The equation of state of the Hubbard model on the Lieb ladder

Spin-½ electrons move on an infinite one-dimensional lattice with sites A, B, C, D and E in each cell. Each cell's bonds, with the far end's cell offset in brackets, are of two types:
  α: A–C, B–D, C–A(1), D–B(1)
  β: A–E, B–E
Coordination numbers are 3 for A and B, and 2 for C, D and E.

  H = −Σ_bonds t T_ij + Σ_sites U d_i,

with T_ij = Σ_σ (c†_iσ c_jσ + h.c.), n_i = n_i↑ + n_i↓ and d_i = n_i↑ n_i↓. Here t = 1 and U = 2. Let e(n) be the ground-state energy per site at n electrons per site. What do bounds on it prove about the chemical potential, the charge gap at n = 2/5 and phase separation?

Bounds are rounded outwards (lower ones down, upper ones up), and the lines' intercepts down. Percentages come from the printed numbers.

Lower bounds come from Anderson's argument. In a symmetry-averaged state equivalent terms have equal means, so one cell of H − μ Σ n_i has the same mean as any cluster operator h with the same total coefficient for each type of term. That mean is at least the lowest level of h over all particle numbers. The equivalent sites are A ~ B and C ~ D. The coefficients are optimized on the sites C0 A1 C1 E1, and then on A0 B0 C0 D0 E0 A1 B1 E1, in 2 s a point. Sites are named by position, so B1 is site B of cell 1. Upper bounds are from matrix-product states of bond dimension up to 56. The gap between the two is given relative to the energy that the upper bound gains over uncorrelated sites, filled at random so as to minimize just the on-site terms.

At n = 2/5, with sites numbered from 1 as listed, the coefficients on four sites, at μ = −1.99, round to
  h = −4(T_12 + T_23)/2 − 2 T_24 + 4 d_2 + 4(d_1 + d_3)/2 + 2 d_4 + 3.98 n_2 + 3.98(n_1 + n_3)/2 + 1.99 n_4.
With 0, 1, 2, … electrons the lowest levels are about 0.00, −0.619, −0.624, 1.71, 4.24, 8.00, 11.79, 19.92, 29.90. The proved minimum gives e ≥ [−0.6240 − 1.99 × 2]/5 ≥ −0.921.

The table's other lower bounds, including all those on 8 sites, come from separate certificates that are not shown. Unless stated otherwise, what follows uses the better lower bound in each row. Each certificate holds at every density, as a line of slope μ below e(n).
n | lower bound, 4 sites | lower bound, 8 sites | upper bound | uncorrelated sites | gap | the better bound's line
1/5 | −0.490 | −0.479 | −0.445 | 0 | 7.6% | −0.019 − 2.3n
2/5 | −0.921 | −0.851 | −0.771 | 0 | 10% | −0.239 − 1.53n
3/5 | −1.198 | −1.115 | −0.990 | 0 | 13% | −0.488 − 1.046n
4/5 | −1.137 | −1.208 | −1.015 | 0 | 12% | −1.453 + 0.394n
1 | −1.055 | −1.080 | −0.890 | 0 | 19% | −2.055 + n
6/5 | −0.737 | −0.808 | −0.615 | 0.400 | 12% | −2.665 + 1.606n
Exactly, e(0) = 0 and e(2) = 2.

Since e is convex, its slopes on either side of n lie between those of any chords to a lower and a higher density. The best chords give:
  n = 1/5: μ ≥ (−0.479 − 0)/0.2 ≥ −2.40 and μ ≤ (−0.771 + 0.479)/0.2 ≤ −1.46
  n = 2/5: μ ≥ (−0.851 + 0.445)/0.2 ≥ −2.03 and μ ≤ (−0.990 + 0.851)/0.2 ≤ −0.69
  n = 3/5: μ ≥ (−1.115 + 0.445)/0.4 ≥ −1.68 and μ ≤ (−1.015 + 1.115)/0.2 ≤ 0.50
  n = 4/5: μ ≥ (−1.137 + 0.990)/0.2 ≥ −0.74 and μ ≤ (−0.890 + 1.137)/0.2 ≤ 1.24
  n = 1: μ ≥ (−1.055 + 0.990)/0.4 ≥ −0.17 and μ ≤ (−0.615 + 1.055)/0.2 ≤ 2.20
  n = 6/5: μ ≥ (−0.737 + 0.890)/0.2 ≥ 0.76 and μ ≤ (2 + 0.737)/0.8 ≤ 3.43
The charge gap at n = 2/5, the jump of the slope, is at most −0.69 + 2.03 = 1.34. Chords cannot show that it is positive.

If two densities coexist, e is linear between them. That rules out these pairs, and any that enclose them:
  0 and 2/5: mixed with weights 1/2 and 1/2, they have energy at least −0.426, but e(1/5) ≤ −0.445;
  1/5 and 4/5: mixed with weights 2/3 and 1/3, they have energy at least −0.699, but e(2/5) ≤ −0.771;
  2/5 and 1: mixed with weights 2/3 and 1/3, they have energy at least −0.919, but e(3/5) ≤ −0.990;
  3/5 and 6/5: mixed with weights 1/3 and 2/3, they have energy at least −0.863, but e(1) ≤ −0.890;
  1 and 2: mixed with weights 4/5 and 1/5, they have energy at least −0.444, but e(6/5) ≤ −0.615.

At a given μ the density minimizes e − μn. A line a + sn and a trial value Φ of e − μn then require a + (s − μ)n ≤ Φ.
  At μ = −1.5 the state with n = 2/5 reaches −0.171, so n ≥ (−0.171 + 0.019)/(−2.3 + 1.5) ≥ 0.19 and n ≤ (−0.171 + 1.453)/(0.394 + 1.5) ≤ 0.68.
  At μ = −0.7 the state with n = 3/5 reaches −0.570, so n ≥ (−0.570 + 0.239)/(−1.53 + 0.7) ≥ 0.39 and n ≤ (−0.570 + 1.453)/(0.394 + 0.7) ≤ 0.81.
  At μ = 0 the state with n = 4/5 reaches −1.015, so n ≥ (−1.015 + 0.239)/(−1.53) ≥ 0.50 and n ≤ (−1.015 + 2.665)/1.606 ≤ 1.03.
  At μ = 0.8 the state with n = 1 reaches −1.690, so n ≥ (−1.690 + 0.488)/(−1.046 − 0.8) ≥ 0.65 and n ≤ (−1.690 + 2.665)/(1.606 − 0.8) ≤ 1.21.